3 to 41 fermions held together by springs and Coulomb repulsion

N identical fermions move in the three-dimensional continuum at zero total momentum, with H = Σpᵢ²/2m + Σv(rᵢⱼ) over all pairs and v(r) = r² + 3/r. Units are ħ = m = 1. They have two spin states. Bound the bottom E of the spectrum when these hold 2 + 1, 4 + 1, 8 + 3 or 35 + 6 particles.

Bounds are rounded outwards (lower ones down, upper ones up), with each boson energy in the summary rounded up. Gaps come from the printed numbers.

Pairs. At zero total momentum H is the sum over pairs of ap² + v with a = 2/N (Hall–Post), so an even pair is above that operator's lowest even level, and an odd pair above its lowest odd one. Even pairs outnumber odd ones by at most Σ(column − row) over the Young diagram whose columns are the spin populations.
Stars. H is also half the sum, over each choice of a central particle, of the others moving independently around it in ap² + v with a = 1/(N − 1) (Lévy-Leblond). They must fill its levels by Pauli's rule. Let Fₙ be the sum of the lowest n states; labels such as 1p count the levels within a partial wave. A spin state with n particles then contributes [(N − n)Fₙ + nFₙ₋₁]/2.
Upper bounds come from determinants of oscillator orbitals, the lowest being exp(−r²/2s), filled in the order x, y, z, xx, xy, xz, yy, …. With Q quanta, their internal kinetic energy is (Q + (3/2)(N − 1))/2s, and their potential energy is a sum of Talmi integrals Iₖ, the means of v in the densities r²ᵏ exp(−r²/2s). As v is convex in r², any tangent α + λr² lies below it, and that solvable problem bounds E from the same side (envelope theory).

N = 2 + 1. At a = 2/3 the even and odd levels are at least 5.467 and 6.374. The diagram gives 0, so on average at least 1.5 of the 3 pairs are odd, and E ≥ 1.5 × 5.467 + 1.5 × 6.374 ≥ 17.76. At a = 1/2 the lowest states are at or above 5.244 (1s) and 5.954 (1p ×3), so E ≥ 0.5 F₂ + 2 F₁ = 0.5 × 11.198 + 2 × 5.244 ≥ 16.08. The determinant has Q = 1 and ⟨H⟩ = 2/s + (3/2)I₀ + (3/2)I₁. At s = 0.6, I₀, I₁, … ≈ 4.890, 5.060, so ⟨H⟩ ≈ 3.33 + 14.93 and E ≤ 18.26. The tangent at r = 1.49 has α ≈ 3.020 and λ ≈ 0.5465, so E ≥ 3α + 4√(6λ) ≥ 16.30.

N = 4 + 1. At a = 2/5 the even and odd levels are at least 5.095 and 5.678. The diagram gives −5, so on average at least 7.5 of the 10 pairs are odd, and E ≥ 2.5 × 5.095 + 7.5 × 5.678 ≥ 55.32. At a = 1/4 the lowest states are at or above 4.838 (1s) and 5.217 (1p ×3), so E ≥ 0.5 F₄ + 2 F₃ + 2 F₁ = 0.5 × 20.489 + 2 × 15.272 + 2 × 4.838 ≥ 50.46. The determinant has Q = 3 and ⟨H⟩ = 4.5/s + (5/2)I₀ + (15/2)I₁. At s = 0.489, I₀, I₁, … ≈ 4.890, 4.727, so ⟨H⟩ ≈ 9.20 + 47.68 and E ≤ 56.88. The tangent at r = 1.43 has α ≈ 3.147 and λ ≈ 0.4870, so E ≥ 10α + 9√(10λ) ≥ 51.33.

N = 8 + 3. At a = 2/11 the even and odd levels are at least 4.699 and 4.979. The diagram gives −28, so on average at least 41.5 of the 55 pairs are odd, and E ≥ 13.5 × 4.699 + 41.5 × 4.979 ≥ 270.0. At a = 1/10 the lowest states are at or above 4.494 (1s), 4.651 (1p ×3) and 4.930 (1d ×5), so E ≥ 1.5 F₈ + 4 F₇ + 4 F₃ + 1.5 F₂ = 1.5 × 38.167 + 4 × 33.237 + 4 × 13.796 + 1.5 × 9.145 ≥ 259.1. The determinant has Q = 13 and ⟨H⟩ = 14/s + (39/4)I₀ + (147/4)I₁ − (37/4)I₂ + (71/4)I₃. At s = 0.365, I₀, I₁, … ≈ 5.057, 4.466, 4.668, 5.096, so ⟨H⟩ ≈ 38.4 + 260.7 and E ≤ 299.1. The tangent at r = 1.37 has α ≈ 3.285 and λ ≈ 0.4166, so E ≥ 55α + 28√(22λ) ≥ 265.4.

N = 35 + 6. At a = 2/41 the even and odd levels are at least 4.321 and 4.397. The diagram gives −604, so at least 712 of the 820 pairs are odd, and E ≥ 108 × 4.321 + 712 × 4.397 ≥ 3597. At a = 1/40 the lowest states are at or above 4.208 (1s), 4.247 (1p ×3), 4.323 (1d ×5), 4.432 (1f ×7), 4.569 (1g ×9) and 4.729 (1h ×11), so E ≥ 3 F₃₅ + 17.5 F₃₄ + 17.5 F₆ + 3 F₅ = 3 × 157.999 + 17.5 × 153.270 + 17.5 × 25.595 + 3 × 21.272 ≥ 3667. The determinant has Q = 112 and ⟨H⟩ = 86/s + ⟨V⟩. At s = 0.219, ⟨H⟩ ≈ 393 + 3859 and E ≤ 4252. The tangent at r = 1.3 has α ≈ 3.4615 and λ ≈ 0.31725, so E ≥ 820α + 172√(82λ) ≥ 3715.

Summary. The first bound puts every pair in the even level. The gap is between the best lower bound and the upper one, relative to the trial state's kinetic energy.
N | no Pauli rule | parity | stars | envelope | upper bound | gap
2 + 1 | 16.40 | 17.76 | 16.08 | 16.30 | 18.26 | 15% (parity)
4 + 1 | 50.95 | 55.32 | 50.46 | 51.33 | 56.88 | 17% (parity)
8 + 3 | 258.4 | 270.0 | 259.1 | 265.4 | 299.1 | 76% (parity)
35 + 6 | 3543 | 3597 | 3667 | 3715 | 4252 | 137% (envelope)
Subtracting the energy of a Gaussian state of as many bosons proves that antisymmetry costs at least 17.76 − 17.03 = 0.73 for N = 3 and 55.32 − 53.81 = 1.51 for N = 5; for the rest it proves nothing.